Ground-state bootstrap of two coupled Kerr oscillators with three-photon driving

Bosonic modes a and b have, with no cut-off on the number of quanta,
  H = a†²a² − a†a + 0.25(a†³ + a³) + b†²b² − b†b + 0.25(b†³ + b³) + 2(a†b + b†a).
Bound its lowest eigenvalue E₀ on both sides.

Bounds, including derived ones, are rounded outwards (lower ones down, upper ones up). Widths and growth factors come from the printed numbers, and keep two significant digits.

H conserves a†a + b†b modulo 3. Means are taken in a ground state, averaged over all phase rotations that fix H, (a, b) → (b, a) and complex conjugation, so they are real. The equations of motion are
  [a, H] = 2a†a² + 0.75a†² − a + 2b
  [b, H] = 2b†b² + 0.75b†² + 2a − b
Stationarity, ⟨[O, H]⟩ = 0, gives
  O = a³: 6⟨a†a⁴⟩ + 2.25⟨a†²a²⟩ + 3⟨a³⟩ + 6⟨a²b⟩ + 4.5⟨a†a⟩ + 1.5 = 0
  O = b³: 6⟨b†b⁴⟩ + 2.25⟨b†²b²⟩ + 6⟨ab²⟩ + 3⟨b³⟩ + 4.5⟨b†b⟩ + 1.5 = 0
No operator lowers the ground energy, so ⟨O†[H, O]⟩ ≥ 0:
  O = a: −2⟨a†²a²⟩ − 0.75⟨a³⟩ + ⟨a†a⟩ − 2⟨b†a⟩ ≥ 0
  O = a†: 2⟨a†²a²⟩ + 0.75⟨a³⟩ + 3⟨a†a⟩ + 2⟨b†a⟩ − 1 ≥ 0
  O = a†a: −2.25⟨a³⟩ − 2⟨b†a⟩ ≥ 0
  O = a†b: 2⟨a†²b†a²b⟩ − 2⟨a†b†²ab²⟩ + 0.75⟨b†a³b⟩ − 0.75⟨a†ab³⟩ − 2⟨a†b†a²⟩ + 4⟨a†b†ab⟩ + 2⟨b†²ab⟩ − 2⟨b†²b²⟩ − 0.75⟨b³⟩ − 2⟨b†a⟩ ≥ 0

For a short certificate, H equals −10 + Σ v†Gv, where the positive pivots of G's Gaussian elimination show that it is a sum of squares:
  v = (b†b, a†b, a†a, 1), G = [0.505, −0.285, −0.1855, −1.366; −0.285, 0.195, −0.035, 1.182; −0.1855, −0.035, 0.758, −1.457; −1.366, 1.182, −1.457, 9.521], pivots ≈ 0.51, 0.034, 0.12, 0.23
    v†Gv = 0.758a†²a² − 0.035(a†²ab + a†b†a²) − 0.176a†b†ab − 0.285(a†b†b² + b†²ab) + 0.505b†²b² − 2.156a†a + 1.147(a†b + b†a) − 2.032b†b + 9.521
  v = (b², ab, a², b†, a†), G = [0.495, 0.285, 0, 0.25, −0.144; 0.285, 0.176, 0.035, 0.144, −0.0554; 0, 0.035, 0.242, 0.0554, 0.25; 0.25, 0.144, 0.0554, 0.159, 0.002; −0.144, −0.0554, 0.25, 0.002, 0.32], pivots ≈ 0.50, 0.012, 0.14, 0.011, 0.0038
    v†Gv = 0.242a†²a² + 0.035(a†²ab + a†b†a²) + 0.176a†b†ab + 0.285(a†b†b² + b†²ab) + 0.495b†²b² + 0.25(a†³ + a³) + 0.25(b†³ + b³) + 0.32a†a + 0.002(a†b + b†a) + 0.159b†b + 0.479
  v = (b, a), G = [0.873, 0.851; 0.851, 0.836], pivots ≈ 0.87, 0.0064
    v†Gv = 0.836a†a + 0.851(a†b + b†a) + 0.873b†b
So E₀ ≥ −10.

By themselves, squares O†O with O above degree 2 add nothing, since their leading terms can't cancel. They count in the rows that impose both ⟨O†O⟩ ≥ 0 and ⟨O†[H, O]⟩ ≥ 0. The table has the least and greatest ⟨H⟩ that the constraints allow, for all O up to a degree, from exactly checked semidefinite duals. The width between them is relative to 1.93, the best upper bound's gain over the best coherent state, whose energy is about −5.135.

constraints | free moments | lower | upper | width | seconds
squares only | 8 | −8.27 | none | — | 0.04
both, degree 2 | 14 | −8.27 | −1.02 | 3.8 | 0.08
both, degree 3 | 32 | −7.156 | −4.22 | 1.5 | 0.2
both, degree 4 | 57 | −7.078 | −6.43 | 0.34 | 0.7
both, degree 5 | 85 | −7.06626656 | −6.96 | 0.055 | 3

A trial state with 30 oscillator states a mode gives E₀ ≤ −7.06626645. With constraints left out at degree 5, each bound's distance from the opposite end of the best interval, [−7.06626656, −7.06626645], grows by the factor in brackets:

restriction | lower | upper
O above degree 2 only annihilates | −7.71 (×5.9×10⁶) | −1.85 (×49)
O above degree 2 has at most one creation operator | −7.085 (×1.7×10⁵) | −5.22 (×17)
no O above degree 2 mixes modes | −7.125 (×5.3×10⁵) | −4.04 (×28)
⟨O†[H, O]⟩ ≥ 0 only to degree 4, stationarity kept | −7.0662689 (×22) | −6.76 (×2.9)
⟨O†O⟩ only to degree 4 | −7.066286 (×180) | −6.93 (×1.3)

With ⟨H⟩ at most the trial state's energy, the constraints bound other means, beside uncertified values.

mean of | certified at degree 5 | an optimum with squares only
a†a | [2.06110, 2.06111] | 2.19
a†²a² | [2.97185, 2.97187] | 3.15
a†b + b†a | [−3.86371, −3.86369] | −3.91
a†b†ab | [3.65247, 3.65250] | 4.67

The best coherent state, rounded to a = −1.2 − 0.4i and b = 1 + 0.9i, gives E₀ ≤ −5.104. On the Fock states |0, 4⟩, |1, 3⟩, |2, 2⟩, |3, 1⟩, |4, 0⟩,
  H = [8, 4, 0, 0, 0; 4, 2, 2√6, 0, 0; 0, 2√6, 0, 2√6, 0; 0, 0, 2√6, 2, 4; 0, 0, 0, 4, 8],
and the vector (0.18, −0.66, 1, −0.66, 0.18) gives E₀ ≤ −6.49. The ratio ⟨a†²a²⟩/⟨a†a⟩² is in [0.6995, 0.6996], so the number distribution is narrower than Poisson's. The covariance of a†a and b†b is negative, in [−0.59571, −0.59563].